Lowest level of a dodecomino with free and hard walls

· · A · ·
B C D · ·
E F G H I
J · · · ·
K L · · ·

In the union of these 12 unit squares, a particle has the energy ∫|∇ψ|² + ∮αψ², so that ∂ψ/∂n + αψ = 0 on the boundary. Here α = ∞ (hard, ψ = 0) along the left of BEJK, the bottom of KL and the top of L; and α = 0 (free, or Neumann) on every other wall. Bound the lowest eigenvalue λ, in the continuum. How does λ respond to a change of one wall?

Bounds are rounded outwards (lower ones down, upper ones up). Gaps come from the printed bounds.

Along a straight run of squares, the energy per unit probability is at least the lowest level of an interval with the same length and end coefficients.

direction | runs | length | α at the ends | level ≥
along x | A | 1 | 0, 0 | 0
along x | BCD | 3 | 0, ∞ | 0.2741
along x | EFGHI | 5 | 0, ∞ | 0.0986
along x | J | 1 | 0, ∞ | 2.4674
along x | KL | 2 | 0, ∞ | 0.6168
along y | ADG | 3 | 0, 0 | 0
along y | BEJK | 4 | 0, ∞ | 0.1542
along y | CF | 2 | 0, 0 | 0
along y | H, I | 1 | 0, 0 | 0
along y | L | 1 | ∞, ∞ | 9.8696

No square's two runs are cheaper than A's, so slicing gives only λ ≥ 0.

From above, try a piecewise bilinear ψ with these corner values:

 ·  · 11 11  ·  ·
 0  5 10 11  ·  ·
 0  5  9 12 16 17
 0  3  9 13 16 17
 0  0  0  ·  ·  ·
 0  0  0  ·  ·  ·

Summed over A to L, ∫|∇ψ|² = (4 + 150 + 124 + 28 + 106 + 160 + 76 + 76 + 6 + 36 + 0 + 0)/6 = 383/3 and ∫ψ² = (4162 + 300 + 1954 + 3982 + 196 + 1600 + 4198 + 7348 + 9804 + 36 + 0 + 0)/36 = 8395/9. So λ ≤ 1149/8395 ≤ 0.1369.

Hersch's method gives each shared edge its own number p, and adds p∫ψ² over that edge to the energy on one side and −p∫ψ² on the other, which changes nothing in total. Each square then separates into intervals with these Robin coefficients at their ends (α at walls), and λ is at least the lowest square's level. The table gives each interval's two coefficients and its ground state, with rounded constants and coordinates measured within the square, and adds up the exact levels, each rounded down.

square | x ends: ground state | y ends: ground state | level ≥
A | (0, 0): 1 | (0.132, 0): cos(0.356(1−y)) | 0.1263
B | (∞, −0.967): sin(0.314x) | (0.031, 0): cos(0.175(1−y)) | 0.0983 + 0.0306 = 0.1289
C | (0.967, −0.444): sin(0.282x + 0.28) | (0.049, 0): cos(0.220(1−y)) | 0.0796 + 0.0482 = 0.1278
D | (0.444, 0): cos(0.621(1−x)) | (−0.121, −0.132): cosh(0.508y − 0.24) | 0.3854 − 0.2585 = 0.1269
E | (∞, −1.263): sinh(0.912x) | (1.564, −0.031): sin(0.980y + 0.56) | −0.8318 + 0.9596 = 0.1278
F | (1.263, −0.459): sin(0.420x + 0.32) | (0, −0.049): cosh(0.223y) | 0.1764 − 0.0499 = 0.1265
G | (0.459, −0.307): sin(0.103x + 0.22) | (0, 0.121): cos(0.341y) | 0.0105 + 0.1162 = 0.1267
H | (0.307, −0.132): cos(0.356x − 0.71) | (0, 0): 1 | 0.1270
I | (0.132, 0): cos(0.356(1−x)) | (0, 0): 1 | 0.1263
J | (∞, 0): sin(πx/2) | (2.481, −1.564): sinh(1.53y + 0.72) | 2.4674 − 2.3396 = 0.1278
K | (∞, 3.109): sin(2.47x) | (∞, −2.481): sinh(2.44y) | 6.1018 − 5.9726 = 0.1292
L | (−3.109, 0): cosh(3.12(1−x)) | (∞, ∞): sin(πy) | −9.7414 + 9.8696 = 0.1282

Hence λ ≥ 0.1263, set by A and I. Subdividing tightens this. Each row below uses the optimal p on its grid for the lower bound, and Rayleigh–Ritz with piecewise biquadratic functions for the upper one. Graded parts grow as 1:3:5:… from both ends.

parts per side | numbers p | functions | lower | upper | gap/upper | time
1 | 13 | 55 | 0.1267 | 0.1312 | 3.4% | 7 ms
2 equal | 74 | 207 | 0.1283 | 0.1305 | 1.7% | 20 ms
4 graded | 340 | 799 | 0.12948 | 0.13011 | 0.48% | 40 ms
8 graded | 1448 | 3135 | 0.12985 | 0.13004 | 0.15% | 0.1 s
16 graded | 5968 | 12415 | 0.129969 | 0.130021 | 0.040% | 0.5 s

With a single wall changed, the same two methods give these enclosures of λ, for seven of the twelve walls.

wall | α | lower | upper
top of L | ∞ → 0 | 0.1298 | 0.1300
left of BEJK | ∞ → 0 | 0.04353 | 0.04409
bottom of KL | ∞ → 0 | 0.1299 | 0.1301
right of I | 0 → ∞ | 0.2722 | 0.2724
right of J | 0 → ∞ | 0.1375 | 0.1388
right of AD | 0 → ∞ | 0.333 | 0.345
top of A | 0 → ∞ | 0.1956 | 0.1958